A Schur complement for the spin-1/2 XXZ model on a graph of six sites and ten bonds

The bonds ⟨ij⟩ are 1–2, 1–3, 2–3, 2–4, 2–5, 3–4, 3–5, 4–5, 4–6, 5–6. H = Σ J [Δ SᵢᶻSⱼᶻ − SᵢˣSⱼˣ − SᵢʸSⱼʸ], in the sector whose total Sᶻ is N below its maximum. Enclose the lowest eigenvalue E₀ for
  (a) N = 2; J = 4 on 2–3, 4–5 and 8 elsewhere; Δ = −1/2
  (b) N = 2; J = 4; Δ = 3
  (c) N = 2; J = 4 on 2–3, 4–5 and 8 elsewhere; Δ = 4

Bounds, including intermediate ones, are rounded outwards (lower ones down, upper ones up). Percentages come from the rounded numbers as printed.

(a) No off-diagonal element is positive, so by Perron–Frobenius some ground state is nonnegative and has every symmetry. Up to the site permutations (1 6)(2 4 3 5) and (2 3), the amplitudes (with their weights) are ψ₁ on ↓↓↑↑↑↑ (4), ψ₂ on ↓↑↑↓↑↑ (4), ψ₃ on ↓↑↑↑↑↓ (1), ψ₄ on ↑↓↓↑↑↑ (2), ψ₅ on ↑↓↑↓↑↑ (4). The weight w counts the configurations that share an amplitude. H is symmetric for the squared norm Σ wψ², and ⟨H⟩ = Σ wψ(Hψ)/Σ wψ². On the amplitudes, H acts as
  (Hψ)₁ = −4ψ₁ − 8ψ₂ − 4ψ₄
  (Hψ)₂ = −8ψ₁ − 4ψ₃ − 8ψ₅
  (Hψ)₃ = −16ψ₂ − ψ₃
  (Hψ)₄ = −8ψ₁ + 3ψ₄ − 16ψ₅
  (Hψ)₅ = −8ψ₂ − 8ψ₄ − 3ψ₅

Single out ψ₁, which has the lowest diagonal entry. Call its index a, and write Hₐₖ for the coefficient of ψₖ in (Hψ)ₐ. The block Q of the other amplitudes has no positive off-diagonal element. So for any positive vector u, it exceeds the diagonal matrix of the ratios dₖ = (Qu)ₖ/uₖ by a sum of squares. Eliminating those amplitudes then proves H ≥ E, if E is below every dₖ and Σₖ HₐₖHₖₐ/(dₖ − E) ≤ Hₐₐ − E. With u = (11, 10, 12, 12) the ratios are −136/11, −93/5, −13, −55/3, and E = −19 passes:
  64/(−136/11 + 19) + 32/(−13 + 19) ≤ 14.9772 ≤ −4 + 19 = 15.

For an upper bound, ψ = (7, 8, 7, 9, 9) has Hψ = (−128, −156, −135, −173, −163) and ⟨H⟩ = (−3584 − 4992 − 945 − 3114 − 5868)/(196 + 256 + 49 + 162 + 324) ≤ −18.7467. Second-order perturbation theory, Hₐₐ − Σₖ HₐₖHₖₐ/(Hₖₖ − Hₐₐ), gives −4 − 16 − 32/7 ≈ −24.571, provably too low.

Hence −19 ≤ E₀ ≤ −18.7467, a gap of 1.5% of the trial energy's depth below the best unsymmetrized configuration (at −2). Numerically (uncertified) E₀ ≈ −18.7616, so the lower bound has 94% of the slack.

(b) Now
  (Hψ)₁ = 4ψ₁ − 4ψ₂ − 2ψ₄
  (Hψ)₂ = −4ψ₁ − 8ψ₂ − 2ψ₃ − 4ψ₅
  (Hψ)₃ = −8ψ₂ + 6ψ₃
  (Hψ)₄ = −4ψ₁ − 6ψ₄ − 8ψ₅
  (Hψ)₅ = −4ψ₂ − 4ψ₄ − 10ψ₅

Single out ψ₅. With u = (1, …, 1) the ratios are −2, −14, −2, −10, and E = −18.04 passes:
  16/(−14 + 18.04) + 32/(−10 + 18.04) ≤ 7.9405 ≤ −10 + 18.04 = 8.04.

With u = (2, 6, 3, 8) the ratios are −16, −31/3, −10, −7, and E = −16.21 passes:
  16/(−31/3 + 16.21) + 32/(−7 + 16.21) ≤ 6.1972 ≤ −10 + 16.21 = 6.21.

For an upper bound, ψ = (2, 6, 2, 8, 9) has Hψ = (−32, −96, −36, −128, −146) and ⟨H⟩ = (−256 − 2304 − 72 − 2048 − 5256)/(16 + 144 + 4 + 128 + 324) = −1242/77 ≤ −16.1298. Second-order perturbation theory gives −10 − 8 − 8 = −26, provably too low.

Hence −16.21 ≤ E₀ ≤ −16.1298, a gap of 0.79% of the trial energy's depth below the best unsymmetrized configuration (at −6). Numerically E₀ ≈ −16.1316, so the lower bound has 98% of the slack.

(c) Now
  (Hψ)₁ = 14ψ₁ − 8ψ₂ − 4ψ₄
  (Hψ)₂ = −8ψ₁ − 18ψ₂ − 4ψ₃ − 8ψ₅
  (Hψ)₃ = −16ψ₂ + 8ψ₃
  (Hψ)₄ = −8ψ₁ − 24ψ₄ − 16ψ₅
  (Hψ)₅ = −8ψ₂ − 8ψ₄ − 12ψ₅

Single out ψ₄. With u = (2, 5, 2, 6) the ratios are −6, −162/5, −32, −56/3, and E = −33.69 passes:
  32/(−6 + 33.69) + 128/(−56/3 + 33.69) ≤ 9.6758 ≤ −24 + 33.69 = 9.69.

With u = (4, 10, 4, 13) the ratios are −6, −166/5, −32, −236/13, and E = −33.51 passes:
  32/(−6 + 33.51) + 128/(−236/13 + 33.51) ≤ 9.4987 ≤ −24 + 33.51 = 9.51.

For an upper bound, ψ = (2, 5, 2, 13, 7) has Hψ = (−64, −170, −64, −440, −228) and ⟨H⟩ = (−512 − 3400 − 128 − 11440 − 6384)/(16 + 100 + 4 + 338 + 196) = −3644/109 ≤ −33.4311. Second-order perturbation theory gives −24 − 16/19 − 32/3 ≈ −35.509, provably too low.

Hence −33.51 ≤ E₀ ≤ −33.4311, a gap of 0.84% of the trial energy's depth below the best unsymmetrized configuration (at −24). Numerically E₀ ≈ −33.4432, so the lower bound has 85% of the slack.